Delsarte–Yudin bounds for 42 pure states on ℂP² with the Gaussian core exp(−8r²)

N = 42 pure states of a system with 3 levels act as classical particles. Unit vectors x and y have the distance r = √(1 − |⟨x,y⟩|²). The energy E sums exp(−8r²) over all 861 pairs, and E₀ is its minimum.

Bounds are rounded outwards (lower ones down, upper ones up). Gaps come from the printed bounds, and shares of the gap are rounded so that they add up.

With t = |⟨x,y⟩|², a pair has f(t) = exp(8t − 8). The zonal polynomials of ℂP² are P₁ = (3t − 1)/2, P₂ = (10t² − 8t + 1)/3, P₃ = (35t³ − 45t² + 15t − 1)/4, P₄ = (126t⁴ − 224t³ + 126t² − 24t + 1)/5, P₅ = (462t⁵ − 1050t⁴ + 840t³ − 280t² + 35t − 1)/6, … By the addition theorem, each structure factor S_k = 1 + (1/21) Σ_pairs P_k(t) is a sum of squares. For h = Σ c_k P_k,
E = 882 c₀ − 21 h(1) + Σ_pairs (f − h) + 21 Σ_(k≥1) c_k S_k,
so E₀ ≥ 882 c₀ − 21 h(1) if h ≤ f and c₁, c₂, … ≥ 0.

Where should h touch f? The uniform moments are ⟨t^j⟩ = 1/3, 1/6, 1/10, 1/15, 1/21, … If S₁ to S_m vanished, a particle's 41 partners would have Σ t^j = 42⟨t^j⟩ − 1 = 13, 6, 16/5, 9/5, 1, … up to j = m. Rule m, the Gauss or Radau quadrature for these sums, puts w partners at each root t of a polynomial. As f's derivatives are nonnegative, its Hermite interpolant there is an h ≤ f. Each has c_k ≥ 0, and proves E₀ ≥ 21 Σ w f. The last column is the rule's own 1 + Σ w P_(m+1)(t), which no real configuration can make negative. All entries are calculated from the unrounded t and w.
m | polynomial | t (w) | f(t) | lower bound | S_(m+1)
1 | 41t − 13 | 0.317 (41) | 0.004239 | 3.64 | −6.3
2 | t(13t − 6) | 0 (12.83), 6/13 (28.17) | 0.0003355, 0.01346 | 8.05 | −3.8
3 | 55t² − 38t + 4 | 0.130 (23.19), 0.561 (17.81) | 0.0009457, 0.02992 | 11.648 | −0.64
4 | t(20t² − 15t + 2) | 0 (3.5), 0.173 (21.39), 0.577 (16.11) | 0.0003355, 0.001344, 0.03379 | 12.063 | 2.3
At m = 5, 35t³ + 15t² − 25t + 3 has a root outside (0, 1). Rule 4 has S₆ = 2.3, S₇ = −1.2, S₈ = 1.6, S₉ = 1.1, S₁₀ = 1.3.

For an explicit h of degree 4, round the nodes to 0, 0.17, 0.17, 0.58, 0.58 (doubled where h is tangent). Calculated unrounded and shown to 6 decimals, f's divided differences are
order 0: 0.000335, 0.001307, 0.001307, 0.034735, 0.034735
order 1: 0.005715, 0.010456, 0.081532, 0.277882
order 2: 0.027889, 0.173356, 0.478902
order 3: 0.250806, 0.745233
order 4: 0.852462
h = 0.000335 + 0.005715t + 0.027889t(t − 0.17) + 0.250806t(t − 0.17)² + 0.852462t(t − 0.17)²(t − 0.58)
= 0.000335 − 0.006067t + 0.135357t² − 0.533459t³ + 0.852462t⁴
= 0.024358 + 0.11456 P₁ + 0.163651 P₂ + 0.112232 P₃ + 0.033828 P₄.
Here f − h = t(t − 0.17)²(t − 0.58)² f⁽⁵⁾(ξ)/120 ≥ 0, h(1) = 0.44863 and E₀ ≥ 12.06.

Rule 4 violates S₇ ≥ 0. Linear programs go further, with h ≤ f proved in interval arithmetic.
degree | k > 4 held at S_k ≈ 0 | nearest shells t (w) with w ≥ 0.01, uncertified | lower bound | next S_k ≤ −0.002 (k ≤ 18) | seconds
7 | 7 | 0.055 (8.48), 0.205 (16.84), 0.58 (15.68) | 12.109 | – | 0.05

The best of 1000 numerical descents has, numerically, 42 inequivalent sites, with t from 0.003 to 0.654. Its verified energy gives 12.109 ≤ E₀ ≤ 12.342. Relative to the upper bound, the gap is 71% at degree 1, 35% at 2, 5.6% at 3, 2.3% at 4 and 1.9% at 7.

Of the remaining gap of 0.233, Σ (f − h) supplies 52.0% (all shares are uncertified, and from unrounded values). Here the trial's pairs are assigned to the relaxed optimum's nearest shell in t:
r | partners, relaxed | partners, trial | share of gap
0.648 | 15.7 | 16.29 | 42.5%
0.892 | 16.8 | 14.14 | 7.7%
0.972 | 8.48 | 10.57 | 1.8%
The S_k supply 48.0%. Forbidding P_k at degree 7 adds the last column to the relative gap. A 0 means zero within the solvers' tolerance.
k | c_k | relaxed S_k | trial S_k | share of gap | loss
1 | 0.115 | 0 | 0.00010 | 0.1% | 93%
2 | 0.164 | 0 | 0.0013 | 2.0% | 61%
3 | 0.113 | 0 | 0.0078 | 8.0% | 32%
4 | 0.0352 | 0 | 0.087 | 27.9% | 2.8%
5 | 0 | 2.5 | 2.6 | 0% | 0
6 | 0 | 1.7 | 1.1 | 0% | 0
7 | 0.00266 | 0 | 0.41 | 10.0% | 0.38%

No slack term can exceed the gap, so a ground state has every r ≥ 0.27 (by interval bounds on the last f − h; the trial's least is 0.588) and S₁ ≤ 0.233/(21c₁) ≤ 0.097.